Frustrating spins 1/2 on a triangle with a dangling site on each vertex

All 6 sites have spin s = 1/2. H = Σ J Sᵢ·Sⱼ over 6 bonds:
J = 2 on 1–3, 2–3
J = −1 on 1–4, 2–5, 3–6
J = x on 1–2
As x rises from 0, bound the first point x* at which the ground state's total spin changes.

Bounds are rounded outwards (lower ones down, upper ones up), and the intercepts and slopes of the states' lines are rounded up. Percentages come from the printed bounds.

Write H = A + xB. For x ≤ 0, Lieb–Mattis applies to the sublattices {1,2,4,5} and {3,6}, of spins 4×1/2 = 2 and 2×1/2 = 1, so S = 1. Let E be the lowest energy with S = 1, and F that of the other 3 sectors. Certified diagonalization (<0.1 s) gives, at x = 0:
S | multiplets | energy ≥ | slope ⟨B⟩ ≤
0 | 5 | −2.369 | 0.198
1 | 9 | −2.576 | 0.250
2 | 5 | −2.332 | 0.251
3 | 1 | 0.249 | 0.251

Split B into solvable pieces:
  S₁·S₂ ≥ −(1/2)×(1/2 + 1) = −0.75
So B ≥ −0.75. By Weyl, F ≥ −2.369 − 0.75x while E's state at x = 0 gives E ≤ −2.575 + 0.25x, so x* ≥ 0.206/1 ≥ 0.206.

E and F are concave, so they lie above their chords and below their states' lines ⟨A⟩ + x⟨B⟩. The spin holds while one of E's lines is under F's chords, and has changed once one of F's lines is under E's chords. A coarse scan first finds the spin changed at x = 2, so start there.
x = 2: E ≥ −2.099 with line −1.33 − 0.384x, and F ≥ −2.251 (S = 0) with line −1.749 − 0.249x.
  −2.575 + 0.25x minus F's chord is −0.206 at 0 and 0.176 at 2, so x* ≥ 2×0.206/0.382 ≥ 1.07.
  −1.749 − 0.249x minus E's chord is 0.827 at 0 and −0.148 at 2, so x* ≤ 2×0.827/0.975 ≤ 1.70.
x = 1.5: E ≥ −2.202 with line −2.571 + 0.247x, and F ≥ −2.185 (S = 0) with line −2.144 − 0.026x.
  [0, 1.5] is safe: at worst, at 1.5, −2.200 < −2.185.
  −2.571 + 0.247x minus F's chord is −0.0155 at 1.5 and 0.174 at 2, so x* ≥ 1.5 + 0.5×0.0155/0.1895 ≥ 1.540.
  −2.144 − 0.026x minus E's chord is 0.019 at 1.5 and −0.097 at 2, so x* ≤ 1.5 + 0.5×0.019/0.116 ≤ 1.582.
x = 1.6: E ≥ −2.178 with line −2.568 + 0.245x, and F ≥ −2.189 (S = 0) with line −2.085 − 0.064x.
  −2.568 + 0.245x minus F's chord is −0.0155 at 1.5 and 0.013 at 1.6, so x* ≥ 1.5 + 0.1×0.0155/0.0285 ≥ 1.554.
  −2.085 − 0.064x minus E's chord is 0.021 at 1.5 and −0.0094 at 1.6, so x* ≤ 1.5 + 0.1×0.021/0.0304 ≤ 1.570.
x = 1.56: E ≥ −2.187 with line −2.5696 + 0.2454x, and F ≥ −2.1863 (S = 0) with line −2.1103 − 0.0486x.
  [1.5, 1.56] is safe: at worst, at 1.56, −2.1867 < −2.1863.
  −2.5696 + 0.2454x minus F's chord is −0.000476 at 1.56 and 0.01204 at 1.6, so x* ≥ 1.56 + 0.04×0.000476/0.012516 ≥ 1.5615.
  −2.1103 − 0.0486x minus E's chord is 0.000884 at 1.56 and −0.01006 at 1.6, so x* ≤ 1.56 + 0.04×0.000884/0.010944 ≤ 1.5633.

So 1.5615 ≤ x* ≤ 1.5633. The width is 0.12% of the lower end, and Weyl's bound reached 13% of that end. To first order in x, S = 0 would cross at (−2.369 + 2.576)/(0.25 − 0.198) ≈ 3.98. Classical spins start to cant near 1.00. Further diagonalization finds a ground state with S = 0 at x = 1.57 and 2; S = 1 at x = 3, 5 and 10.